Certified bond orders and spin densities of a pentagonal pyramid in the Hubbard model

The six sites have one orbital each, and the 10 bonds are 1–2–3–4–5–6, 1–5, 1–6, 2–6, 3–6 and 4–6. The Hamiltonian is H = −t Σ hᵢⱼ + U Σ nᵢ↑nᵢ↓, where hᵢⱼ = Σσ (c†ᵢσ cⱼσ + h.c.) hops along a bond. Here t = 1 and U = 6, so energies are in units of t.

Consider the lowest state of this finite lattice model with eight electrons and total spin S = Sᶻ = 1, or the equal mixture if there are several. We bound its expectation values of nine local operators X, such as h₁₂, Sᶻ₆, n₆↑n₆↓ and S₁·S₂. A bond's order is ⟨hᵢⱼ⟩/2.

Bounds are rounded outwards (lower ones down, upper ones up). Ratios and percentages come from the printed numbers.

The one-electron levels are −3.449, −0.618 (twice), 1.449 and 1.618 (twice), so eight free electrons close a shell below a gap of 0.169. A numerical eigenvector of spin 1 over 120 determinants shows that the lowest triplet has ⟨H⟩ ≤ 6.9619, against 7.5439 for the best determinant found, a correlation energy of 0.5820. So that triplet's ⟨X⟩ lies between the least and greatest values over all moments that obey its ceiling on ⟨H⟩, make ⟨A†B⟩ a positive semidefinite matrix, and have ⟨A†Z⟩ = 0 for Z = Σnᵢ − 8 and the total Sᶻ − 1 and S⁺. Operators that lead to an impossible sector are set to annihilate the state. They are also invariant under the 10 permutations of the sites that preserve H. A and B run over 1, cᵢσ, nᵢ, nᵢ↑nᵢ↓, cᵢ↑cᵢ↓ and the spins Sᵢ and the families below, together with adjoints, spin-rotated images and i ↔ j.

level | added | moments | ⟨H⟩ ≥ | room under the ceiling | room/correlation energy | seconds for all X
1 | nᵢ↓cᵢ↑ on the 6 sites | 53 | 6.4742 | 0.4877 | 84% | 0.7
2 | Sᶻᵢcⱼ↑ + S⁻ᵢcⱼ↓ on the 10 bonds; Sᶻᵢcₖ↑ + S⁻ᵢcₖ↓ on the 5 pairs i, k two bonds apart; c†ᵢσ cⱼσ′ and cᵢσ cⱼσ′ on the 10 bonds | 242 | 6.7913 | 0.1706 | 29% | 5.8
3 | S⁺ᵢcⱼ↓ on the 10 bonds; nᵢcⱼ↑ on the 10 bonds; Sᵢ×Sⱼ on the 10 bonds; the spin-½ parts of c†cc, one factor per site, on the 15 connected triples | 941 | 6.9611 | 0.0008 | 0.14% | 1300
4 | stationarity conditions, ⟨[H, A†B]⟩ = 0, true of any eigenstate, for A and B of the form cᵢ↑ or nᵢ↓cᵢ↑ | 941 | 6.9611 | 0.0008 | 0.14% | 1200

Each end of each interval on ⟨X⟩ has its own verified certificate.

X | level 1 | level 2 | level 3 | level 4 | symmetry-averaged trial state
h₁₂ | [0.39, 0.90] | [0.58, 0.83] | [0.7129, 0.7290] | [0.7186, 0.7223] | 0.7210
h₁₆ | [0.19, 0.66] | [0.28, 0.50] | [0.3753, 0.3864] | [0.3800, 0.3824] | 0.3811
h₁₂ − h₁₆ | [−0.26, 0.68] | [0.10, 0.52] | [0.3279, 0.3523] | [0.3367, 0.3419] | 0.3399
Sᶻ₁ | [0.105, 0.223] | [0.113, 0.161] | [0.1270, 0.1295] | [0.1279, 0.1287] | 0.1282
Sᶻ₆ | [−0.12, 0.48] | [0.19, 0.44] | [0.3527, 0.3650] | [0.3569, 0.3603] | 0.3590
n₁↑n₁↓ | [0.275, 0.405] | [0.316, 0.392] | [0.3575, 0.3629] | [0.3594, 0.3608] | 0.3603
n₆↑n₆↓ | [0.05, 0.66] | [0.12, 0.47] | [0.2655, 0.2897] | [0.2752, 0.2808] | 0.2774
S₁·S₂ | [−0.27, 0.14] | [−0.126, 0.012] | [−0.0667, −0.0598] | [−0.0660, −0.0601] | −0.0634
S₁·S₆ | [−0.18, 0.05] | [−0.027, 0.044] | [0.0346, 0.0361] | [0.0349, 0.0357] | 0.0354

Level 2 proves that ⟨h₁₂⟩ > ⟨h₁₆⟩. Subtracting level 4's intervals of h₁₂ and h₁₆ would give [0.3362, 0.3423], 1.17 times as wide as bounding the difference itself.

A worse trial state raises the ceiling. At level 3 the interval for h₁₆ then grows like this:

ceiling raised by | room | interval | width/√room
0 | 0.0008 | [0.3753, 0.3864] | 0.39
0.0008 | 0.0016 | [0.3729, 0.3886] | 0.39
0.002 | 0.0028 | [0.3702, 0.3911] | 0.39
0.01 | 0.0108 | [0.3592, 0.4004] | 0.40

From the first row to the third, the width goes as the room to the power 0.51, near the ½ expected if the least energy at fixed ⟨X⟩ is quadratic in ⟨X⟩.